A one-dimensional complex A₃B with contact forces

The real line holds three bosons A of mass 4 and charge −1 and one particle B of mass 5 and charge 6. H = Σpᵢ²/2mᵢ + Σgᵢⱼδ(xᵢ − xⱼ) over six pairs (ħ = 1), with the charges' products g(AA) = 1 and g(AB) = −6. Is A₃B stable, and where is the bottom E of its spectrum?

Decimal bounds, including those on the margin of stability, are rounded outwards (lower ones down, upper ones up). Percentages come from the printed bounds.

A pair of reduced mass μ has the cusp exp(−κ|x|), with κ = −μg: κ(AA) = −1 × 2 = −2 and κ(AB) = 6 × 20/9 = 40/3. So AB is bound at −½ × 40/3 × 6 = −40.

Hall–Post: the internal kinetic energy is the sum of the pairs' relative ones with weights (mᵢ + mⱼ)/17, and each weight divides that pair's energy. Dropping the AA repulsion leaves E ≥ −3 × 40/(9/17) = −680/3 ≥ −226.6667.

Barta: E is at least the least Hψ/ψ of any positive ψ. The product ψ of the six cusps cancels every δ, and decays in each gap at the rate a = Σκ of the pairs spanning it. With vᵢ = −∂ᵢ ln ψ/mᵢ, the two orderings up to reflection have
ordering | a | v | Hψ/ψ = −Σ½mv² | probability
AAAB | 28/3, 68/3, 40 | −7/3, −10/3, −13/3, 8 | −98/9 − 200/9 − 338/9 − 160 = −692/3 | 7/37
AABA | 28/3, 68/3, 28/3 | −7/3, −10/3, 8/3, 7/3 | −98/9 − 200/9 − 160/9 − 98/9 = −556/9 | 30/37
The least value, in AAAB, proves E ≥ −692/3 ≥ −230.6667. The probabilities go as 1/Πa, and averaging gives E ≤ −3468/37 ≤ −93.7297.

The v need not be a gradient. Squaring ∂ᵢ + mᵢvᵢ proves E ≥ −max Σ½mv² whenever the separation speeds of two neighbours, before and after their exchange, add up to at least −2g: −2 for AA and 12 for AB. The optimum rounds to this, with v reversed and negated in mirror images.
ordering | v | Σ½mv²
AAAB | −1.31, −2.31, −3.31, 5.54 | 112.7456
AABA | −3.15, −4.15, 1.85, 5 | 112.84625
In AABA, for instance, AA has 2 × (−1) = −2, AB has 6 + 6 = 12 with ABAA and BA has 3.15 + 8.85 = 12 with AAAB. Hence E ≥ −112.84625.

For an upper bound, let the rate in a gap depend freely on the two groups that it separates: a = 13.5 for A–A₂B, 34 for B–A₃ and 25.3 for A₂–AB.
ordering | probability | v | Σ½mv² | contacts Σga
AAAB | 0.2842 | −3.375, −2.95, −2.175, 6.8 | 165.2 | 13.5 + 25.3 − 204 = −165.2
AABA | 0.7158 | −3.375, −2.95, 2.36, 3.375 | 76.89 | 13.5 − 151.8 − 81 = −219.3
The unrounded entries give E ≤ −101.9210, and sums of 3, 8 and 24 such functions, with identical particles told apart and then symmetrized, give −104.2986, −105.0416 and −105.2555 (1.4 s).

Against E ≤ −105.2555, relative gaps are 115% for Hall–Post, 119% for Barta and 7.2% for the unrounded v, whose bound is −112.8041 (8 ms). Dropping the AA repulsion lowers that to −131.568. Uncertified, the optimum's multipliers (and the trial state) give probability 0.581 (0.672) to AABA and 0.419 (0.328) to AAAB, while ⟨δ⟩ is 5.20 (6.47) for AA and 13.40 (12.78) for AB.

The same bound on the fragments gives thresholds of at least −78.1283 for A + A₂B, −40 for A₂ + AB and 0 for B + A₃. So A₃B is stable, by at least 27.1272, or about 26% of |E|.